Casimir bounds for Ni₁₀Cu₅ as a 15-site fragment of the simple cubic lattice

Sites 1, 4, 8, 12, 15 are Cu²⁺ (s = 1/2); sites 2, 3, 5, 6, 7, 9, 10, 11, 13, 14 are Ni²⁺ (s = 1). H = Σ J Sᵢ·Sⱼ over 20 bonds (model values, cm⁻¹):
J = 20 on 1–2, 1–5, 2–7, 3–4, 3–9, 4–11, 5–7, 5–12, 6–8, 7–8, 7–13, 8–9, 8–10, 9–11, 9–14, 11–15, 12–13, 14–15
J = 10 on 5–6, 10–11
Bound E₀, the lowest of its 1,889,568 energies, by splitting H into solvable pieces.

Bounds are rounded outwards (lower ones down, upper ones up). Gaps, the slack and its shares come from the printed numbers.

If H is a sum of pieces, E₀ is at least the sum of their lowest eigenvalues. S(A) sums the spins on the sites A, so S(A)² = Σ s(s+1) + 2Σ Sᵢ·Sⱼ. Two such spins of sizes a and b, coupled to c (written a ⊗ b → c), have S(A)·S(B) = [c(c+1) − a(a+1) − b(b+1)]/2. Images are under the 8 symmetries generated by (3 14)(4 15) and (1 4)(2 3)(5 11)(6 10)(7 9)(12 15)(13 14).

Minimizing each bond, E₀ ≥ −12×20×(1/2)×(1 + 1) − 6×20×1×(1 + 1) − 2×10×1×(1 + 1) = −520. That would need S₇·S(2,5,8,13) = −3×2 − 1 = −7, below its minimum −4.5.

A star is a site with some of its neighbours. A linear program shares the couplings among stars:
  20 S₇·S(2,5,8,13) ≥ −20×1×(7/2 + 1) = −90; likewise S₉·S(3,8,11,14)
  20 S₁·S(2,5) ≥ −20×(1/2)×(2 + 1) = −30; likewise S₄·S(3,11), S₁₂·S(5,13) and S₁₅·S(11,14)
  10 S₆·S(5,8) ≥ −10×1×(3/2 + 1) = −25; likewise S₁₀·S(8,11)
  10 S₈·S(6,10) ≥ −10×(1/2)×(2 + 1) = −15
Pairs in several pieces get their full J: 2×10 = 20 on 6–8 (and pairs equivalent by symmetry). So E₀ ≥ −2×90 − 4×30 − 2×25 − 15 = −365. Bicliques such as S(1,7)·S(2,5) gain nothing.

Any state's mean energy bounds E₀ from above. A collinear state with 2, 3, 5, 8, 11, 13, 14 down satisfies every bond and gives −6×20 − 14×10 = −260. In a coupled state Sᵢ acts as gᵢS(A) (projection theorem), with g = 1 at first. Joining A to B adds the energy K times the product S(A)·S(B), where K = Σ J gᵢgⱼ over the bonds between them:
  Align S(2,5) to 2: g = 1/2.
  Align S(4,9) to 3/2: g = 1/3 for s = 1/2 and 2/3 for s = 1.
  Align S(6,10) to 2: g = 1/2.
  Align S(7,12) to 3/2: g = 1/3 for s = 1/2 and 2/3 for s = 1.
  Align S(11,14) to 2: g = 1/2.
  S₁ with S(2,5), 1/2 ⊗ 2 → 3/2: product (3.75 − 0.75 − 6)/2 = −1.5, K = 2×20×(1/2) = 20, energy −30; g scales by (0.75 − 1.5)/3.75 = −1/5 and 6/5.
  S(1,2,5) with S₁₃, 3/2 ⊗ 1 → 5/2: product (8.75 − 3.75 − 2)/2 = 1.5, K = 0, energy 0; g scales by (3.75 + 1.5)/8.75 = 3/5 and 2/5.
  S(11,14) with S₁₅, 2 ⊗ 1/2 → 3/2: product (3.75 − 6 − 0.75)/2 = −1.5, K = 2×20×(1/2) = 20, energy −30; g scales by (6 − 1.5)/3.75 = 6/5 and −1/5.
  S(1,2,5,13) with S(7,12), 5/2 ⊗ 3/2 → 1: product (2 − 8.75 − 3.75)/2 = −5.25, K = 2×20×(9/25)×(2/3) + 20×(1/3)×(9/25) + 20×(2/5)×(2/3) + 20×(1/3)×(2/5) = 20, energy −105; g scales by (8.75 − 5.25)/2 = 7/4 and −3/4.
  S₃ with S(11,14,15), 1 ⊗ 3/2 → 5/2: product (8.75 − 2 − 3.75)/2 = 1.5, K = 0, energy 0; g scales by (2 + 1.5)/8.75 = 2/5 and 3/5.
  S(6,10) with S₈, 2 ⊗ 1/2 → 3/2: product (3.75 − 6 − 0.75)/2 = −1.5, K = 2×20×(1/2) = 20, energy −30; g scales by (6 − 1.5)/3.75 = 6/5 and −1/5.
  S(3,11,14,15) with S(4,9), 5/2 ⊗ 3/2 → 1: product (2 − 8.75 − 3.75)/2 = −5.25, K = 20×(1/3)×(2/5) + 20×(2/5)×(2/3) + 20×(1/3)×(9/25) + 2×20×(9/25)×(2/3) = 20, energy −105; g scales by (8.75 − 5.25)/2 = 7/4 and −3/4.
  S(1,2,5,7,12,13) with S(3,4,9,11,14,15), 1 ⊗ 1 → 2: product (6 − 2 − 2)/2 = 1, K = 0, energy 0; g scales by 1/2 and 1/2.
  S(1…5,7,9,11…15) with S(6,8,10), 2 ⊗ 3/2 → 1/2: product (0.75 − 6 − 3.75)/2 = −4.5, K = 2×10×(63/200)×(3/5) + 2×20×(−1/4)×(−1/5) = 5.78, energy −26.01.
So E₀ ≤ −3×30 − 2×105 − 26.01 = −326.01, with S = 1/2.

method | certified E₀ | relative gap to −341.89
20 bonds | ≥ −520.00 | 52%
+ 65 stars | ≥ −365.00 | 6.8%
+ 6 bicliques | ≥ −365.00 | 6.8%
+ mixtures of S(A)², S(B)², S(A)·S(B) on pairs, ≤ 6 connected sites, stars or bicliques (0.3 s) | ≥ −365.00 | 6.8%
SDP, ⟨O†O⟩ ≥ 0 for O linear in the spins (33 moments, <0.1 s) | ≥ −573.94 | 68%
SDP, O quadratic (1104 moments, 2 s) | ≥ −343.53 | 0.48%
collinear | ≤ −260.00 | 24%
coupled | ≤ −326.01 | 4.6%
matrix-product state (70 multiplets kept, S = 1/2, 1 s) | ≤ −341.89 | 0

Uncertified ⟨Sᵢ·Sⱼ⟩, averaged over images, in the matrix-product state (coupled state in brackets): −0.801 (−0.725) on 1–2, −0.649 (−0.690) on 1–5, −1.323 (−1.330) on 2–7, −1.299 (−0.851) on 5–6, −1.217 (−1.260) on 5–7, −0.667 (−0.750) on 6–8, −0.468 (−0.225) on 7–8. The last split's slack, −341.89 + 365 = 23.11, divides among its pieces by how far their means in that state (from unrounded correlations) exceed their minima:
piece | mean | minimum | share with images
10 S₆·S(5,8) | −19.66 | −25 | 46%
20 S₇·S(2,5,8,13) | −86.6 | −90 | 29%
20 S₁·S(2,5) | −29.0 | −30 | 17%
10 S₈·S(6,10) | −13.3 | −15 | 7%
Rounding makes the shares total 99%.